Frustrating spins 2 on an edge-capped tetrahedron

All 5 sites have spin s = 2. H = Σ J Sᵢ·Sⱼ over 8 bonds:
J = 2 on 1–3, 1–5, 2–4, 2–5
J = 1 on 1–4, 2–3
J = x on 1–2, 3–4
As x rises from 0, bound the first point x* at which the ground state's total spin changes.

Bounds are rounded outwards (lower ones down, upper ones up), and the intercepts and slopes of the states' lines are rounded up. Percentages come from the printed bounds.

Write H = A + xB. For x ≤ 0, Lieb–Mattis applies to the sublattices {1,2} and {3,4,5}, of spins 2×2 = 4 and 3×2 = 6, so S = 2. Let E be the lowest energy with S = 2, and F that of the other 10 sectors. Certified diagonalization (<0.1 s) gives, at x = 0:
S | multiplets | energy ≥ | slope ⟨B⟩ ≤
0 | 16 | −35.841 | 0.616
1 | 45 | −41.409 | 3.719
2 | 65 | −47.010 | 7.851
3 | 70 | −42.034 | 7.875
4 | 64 | −35.394 | 7.902
5 | 51 | −27.086 | 7.929
The 5 sectors left out have energy ≥ −17.099.

Split B into solvable pieces:
  S₁·S₂ ≥ −2×(2 + 1) = −6
  S₃·S₄ ≥ −2×(2 + 1) = −6
So B ≥ −6 − 6 = −12. By Weyl, F ≥ −42.034 − 12x while E's state at x = 0 gives E ≤ −47.009 + 7.851x, so x* ≥ 4.975/19.851 ≥ 0.250.

E and F are concave, so they lie above their chords and below their states' lines ⟨A⟩ + x⟨B⟩. The spin holds while one of E's lines is under F's chords, and has changed once one of F's lines is under E's chords. A coarse scan first finds the spin changed at x = 1.5, so start there.
x = 1.5: E ≥ −36.039 with line −43.424 + 4.925x, and F ≥ −36.93 (S = 1) with line −37.897 + 0.646x.
  −47.009 + 7.851x minus F's chord is −4.975 at 0 and 1.6975 at 1.5, so x* ≥ 1.5×4.975/6.6725 ≥ 1.11.
  −37.897 + 0.646x minus E's chord is 9.113 at 0 and −0.889 at 1.5, so x* ≤ 1.5×9.113/10.002 ≤ 1.37.
x = 1.2: E ≥ −37.889 with line −46.202 + 6.929x, and F ≥ −37.423 (S = 1) with line −40.287 + 2.388x.
  [0, 1.2] is safe: at worst, at 1.2, −37.887 < −37.423.
  −46.202 + 6.929x minus F's chord is −0.4642 at 1.2 and 1.1215 at 1.5, so x* ≥ 1.2 + 0.3×0.4642/1.5857 ≥ 1.287.
  −40.287 + 2.388x minus E's chord is 0.4676 at 1.2 and −0.666 at 1.5, so x* ≤ 1.2 + 0.3×0.4676/1.1336 ≤ 1.324.
x = 1.35: E ≥ −36.893 with line −45.373 + 6.283x, and F ≥ −37.112 (S = 1) with line −39.42 + 1.711x.
  −45.373 + 6.283x minus F's chord is −0.4104 at 1.2 and 0.22105 at 1.35, so x* ≥ 1.2 + 0.15×0.4104/0.63145 ≥ 1.2974.
  −39.42 + 1.711x minus E's chord is 0.5222 at 1.2 and −0.21715 at 1.35, so x* ≤ 1.2 + 0.15×0.5222/0.73935 ≤ 1.3060.
x = 1.3: E ≥ −37.2132 with line −45.7271 + 6.5493x, and F ≥ −37.2041 (S = 1) with line −39.7667 + 1.9714x.
  [1.2, 1.3] is safe: at worst, at 1.3, −37.213 < −37.205.
  −45.7271 + 6.5493x minus F's chord is −0.00891 at 1.3 and 0.226455 at 1.35, so x* ≥ 1.3 + 0.05×0.00891/0.235365 ≥ 1.3018.
  −39.7667 + 1.9714x minus E's chord is 0.00932 at 1.3 and −0.21231 at 1.35, so x* ≤ 1.3 + 0.05×0.00932/0.22163 ≤ 1.3022.

So 1.3018 ≤ x* ≤ 1.3022. The width is 0.031% of the lower end, and Weyl's bound reached 19% of that end. To first order in x, S = 1 would cross at (−41.409 + 47.01)/(7.851 − 3.719) ≈ 1.36. Classical spins start to cant near 1.29. Further diagonalization finds a ground state with S = 1 at x = 1.31, 1.5, 2, 3 and 5; S = 2 at x = 10.